Weighted Anderson clusters for the spin-(3/2, ½, ½, 3/2) Heisenberg chain of linked tetrahedra

Each cell n ∈ ℤ has spins aₙ, bₙ, cₙ and dₙ of lengths 3/2, ½, ½ and 3/2 (ħ = 1), and

H = Σₙ [aₙ·bₙ + aₙ·cₙ + aₙ·dₙ + bₙ·cₙ + bₙ·dₙ + cₙ·dₙ + 2 dₙ·aₙ₊₁].

Bound the ground-state energy per cell, e, by sharing each coupling among its copies in a finite cluster, equally and then optimally.

Gaps come from the printed, rounded bounds.

If the translates of K add up to H, then e is at least K's lowest level. All bounds are verified and rounded outwards. On the consecutive sites a₁, b₁, c₁, d₁, a₂ (written a₁…a₂), equal shares give

K = a₁·b₁ + a₁·c₁ + a₁·d₁ + b₁·c₁ + b₁·d₁ + c₁·d₁ + 2 d₁·a₂.

The lowest sectors of K begin at −(18 + √6)/2 ≈ −10.225 for total spin ½ (8 multiplets), −9.931 for 3/2 (13), −8.762 for 5/2 (12) and −4.116 for 7/2 (8). So e ≥ −10.225.

On a₁…b₂, equal shares give

K = (1/2) (a₁·b₁ + a₂·b₂) + a₁·c₁ + a₁·d₁ + b₁·c₁ + b₁·d₁ + c₁·d₁ + 2 d₁·a₂.

The lowest sectors of K begin at −10.081 for total spin 0 (8 multiplets), −10.783 for 1 (21), −10.085 for 2 (25) and −8.855 for 3 (20). So e ≥ −10.783.

The lowest multiplet has ⟨a₁·b₁⟩ = 0.75 and ⟨a₂·b₂⟩ = −1.03. To first order, moving part of a positive coupling to a copy with a higher mean raises the level. Optimizing and rounding gives

K = 0.85 a₁·b₁ + 0.15 a₂·b₂ + a₁·c₁ + a₁·d₁ + b₁·c₁ + b₁·d₁ + c₁·d₁ + 2 d₁·a₂.

The lowest sectors of K begin at −10.172 for total spin 0, −10.177 for 1, −9.970 for 2 and −8.786 for 3. So e ≥ −10.177.

Matrix-product states of bond dimension χ give e ≤ −8.797 (χ = 2), −9.332 (χ = 4), −9.407 (χ = 8), −9.471 (χ = 16), −9.476 (χ = 32) and −9.477 (χ = 48). For 9 of the 16 clusters tried, picked by their results, the table has the lower bound with equal shares, that level's total spin, and the bound with optimized shares. A gap is the distance to −9.477 as a fraction of |e| ≈ 9.477.

cluster | spins | states | equal shares | total spin | gap | optimized | gap | time
a₁…a₂ | 5 | 256 | −10.225 | ½ | 7.9% | −10.225 | 7.9% | 0.02 s
d₁…a₃ | 6 | 1024 | −9.932 | 0 | 4.8% | −9.932 | 4.8% | 0.02 s
a₁…c₂ | 7 | 1024 | −10.433 | 3/2 | 10% | −10.042 | 6.0% | 0.04 s
b₁…d₂ | 7 | 1024 | −10.433 | 3/2 | 10% | −10.042 | 6.0% | 0.05 s
c₁…a₃ | 7 | 2048 | −10.554 | ½ | 11% | −9.932 | 4.8% | 0.07 s
d₁…b₃ | 7 | 2048 | −10.554 | ½ | 11% | −9.932 | 4.8% | 0.07 s
a₁…d₂ | 8 | 4096 | −10.225 | 0 | 7.9% | −9.932 | 4.8% | 0.3 s
a₁…a₃ | 9 | 16384 | −9.844 | ½ | 3.9% | −9.659 | 1.9% | 0.8 s
b₁…c₃ | 10 | 16384 | −10.968 | 0 | 16% | −9.932 | 4.8% | 0.4 s

So −9.659 ≤ e ≤ −9.477. The lower bound comes from the row a₁…a₃, by a separate certificate that is not printed. On c₁…a₃ optimizing gains 0.622. With the rest kept equal, reweighting cₙ·dₙ alone recovers over 99.9% of the unrounded gain; dₙ·aₙ₊₁ alone, 0.6% (separate gains need not add up).

On a₁…a₃, the rounded shares below, listed from left to right, prove e ≥ −9.661. This cluster's −9.659 in the table above uses the shares before rounding. At the optimum, some state of the lowest level gives all copies of a term one mean. The means are uncertified.

term | copies' means at equal shares | new shares | common mean at the optimum | trial state
aₙ·bₙ | −1.25, 0.00 | 0.19, 0.81 | −0.00003 | 0.000
aₙ·cₙ | −1.25, 0.00 | 0.19, 0.81 | 0.00003 | 0.000
aₙ·dₙ | −1.69, −2.06 | 0.36, 0.64 | −2.386 | −2.290
bₙ·cₙ | 0.25, −0.75 | 0.17, 0.83 | −0.750 | −0.750
bₙ·dₙ | 0.34, 0.00 | 0.33, 0.67 | 0.00002 | 0.000
cₙ·dₙ | 0.34, 0.00 | 0.33, 0.67 | −0.00002 | 0.000
dₙ·aₙ₊₁ | −3.35, −3.46 | 1.38, 0.62 | −3.261 | −3.219

With coupling J on dₙ·aₙ₊₁, the cluster a₁…b₂ has these rounded best shares. The upper bounds use χ ≤ 16.

J | equal-share bound | shares of aₙ·bₙ | e ≥ | e ≤
0.5 | −6.300 | 1, 0 | −5.341 | −5.109
1 | −7.670 | 1, 0 | −6.75 | −6.398
3 | −14.113 | 0.75, 0.25 | −13.706 | −12.814
4 | −17.562 | 0.7, 0.3 | −17.296 | −16.360